Quantum Max Cut on a triangulated polyhedron with 12 vertices

On 12 qubits, hᵢⱼ = (1 − SWAPᵢⱼ)/2 projects on a singlet. Bound the top eigenvalue λ of Σ hᵢⱼ over the 30 edges 1–2, 1–3, 1–4, 1–5, 2–3, 2–5, 2–6, 2–7, 3–4, 3–7, 3–8, 3–9, 4–5, 4–9, 4–10, 5–6, 5–10, 5–12, 6–7, 6–11, 6–12, 7–8, 7–11, 8–9, 8–11, 9–10, 9–11, 10–11, 10–12, 11–12.

Bounds are rounded outwards (lower ones down, upper ones up). Percentages come from the printed bounds, and the share of λ that the matching achieves is rounded down.

Any state's score bounds λ from below. A maximum cut, {1,3,5,7,9,11,12} | {2,4,6,8,10}, misses 1–3, 1–5, 2–6, 3–7, 3–9, 4–10, 5–12, 7–11, 9–11, 11–12, and scores 20/2 as a product state. Singlets on the matching 1–2, 3–9, 4–10, 5–12, 6–11, 7–8 leave 1/4 on the other edges, and score 6 + 24/4 = 12.

From above, a star of d edges has Σh ≤ (d+1)/2, so the positive parts of 2⟨h⟩ − 1 form a fractional matching. Its dual, yᵢ + yⱼ ≥ 1 with y = 1/2 on every vertex, gives λ ≤ (30 + 6)/2 = 18.

Squares of Hermitian operators are nonnegative, and expand by h² = h and {hᵢⱼ, hᵢₖ} = (hᵢⱼ + hᵢₖ − hⱼₖ)/2. Images are under the 12 symmetries generated by (3 5)(6 7)(8 12)(9 10), (2 4)(6 10)(7 9) and (1 8)(2 7)(4 9)(5 11).
  (2 − (h₁,₂ + h₁,₃ + h₁,₄ + h₁,₅))² = 4 − 1.5(h₁,₂ + h₁,₃ + h₁,₄ + h₁,₅) − 0.5(h₂,₃ + h₂,₄ + h₂,₅ + h₃,₄ + h₃,₅ + h₄,₅), weight 12, 3 images
  (3 − 2(h₂,₃ + h₂,₇ + h₃,₇))² = 9 − 6(h₂,₃ + h₂,₇ + h₃,₇), weight 2, 6 images
  (3 − 2(h₂,₆ + h₂,₇ + h₆,₇))² = 9 − 6(h₂,₆ + h₂,₇ + h₆,₇), weight 1, 2 images
The weighted sum is ≥ 0, with constant 3×12×4 + 6×2×9 + 2×9 = 270. Dropping non-edges, each coefficient of −h should reach 18:
  1–2, 1–4, 6–12, 7–8, 8–9, 10–12: 12×1.5 = 18
  1–3, 1–5, 3–8, 5–12, 8–11, 11–12: 12×1.5 = 18
  12 edges like 2–3: 12×0.5 + 2×6 = 18
  2–6, 2–7, 4–9, 4–10, 6–7, 9–10: 2×6 + 6 = 18
So λ ≤ 270/18 = 15.

Diagonalization certifies 13.6624 ≤ λ ≤ 13.6625. Measured from the lower end, the stars are 32% off and these squares 9.8%. At level k of a hierarchy, a semidefinite program finds the best sum of squares of degree-k polynomials in Paulis or swaps:
  Pauli level 1 (11 moments): λ ≤ 17.7239, 30% off
  swap level 1 (163 moments): λ ≤ 13.9805, 2.3% off
  Pauli level 2 (163 moments, 0.2 s): λ ≤ 13.8733, 1.5% off

Uncertified ⟨h⟩ at swap level 1 (in brackets, the top eigenstate), for one edge of each symmetry class: 0.59 (0.59) on 1–2, 0.42 (0.40) on 1–3, 0.42 (0.43) on 2–3, 0.47 (0.43) on 2–6.

Total spin 6 scores 0. For each lower total spin S, the top eigenvalue, and its bound from swap level 1 with ⟨hS²⟩ = S(S+1)⟨h⟩ imposed:
  S = 5, irrep [11,1], dimension 12 − 1 = 11: 4; bound 4.159
  S = 4, irrep [10,2], dimension 66 − 12 = 54: 7.663; bound 7.818
  S = 3, irrep [9,3], dimension 220 − 66 = 154: 10.564; bound 10.675
  S = 2, irrep [8,4], dimension 495 − 220 = 275: 11.967; bound 12.437
  S = 1, irrep [7,5], dimension 792 − 495 = 297: 13.025; bound 13.530
  S = 0, irrep [6,6], dimension 924 − 792 = 132: 13.662; bound 13.981
Only S = 0 has a bound reaching λ.

By the printed squares alone, the matching achieves 12/15 ≥ 80.0% of λ.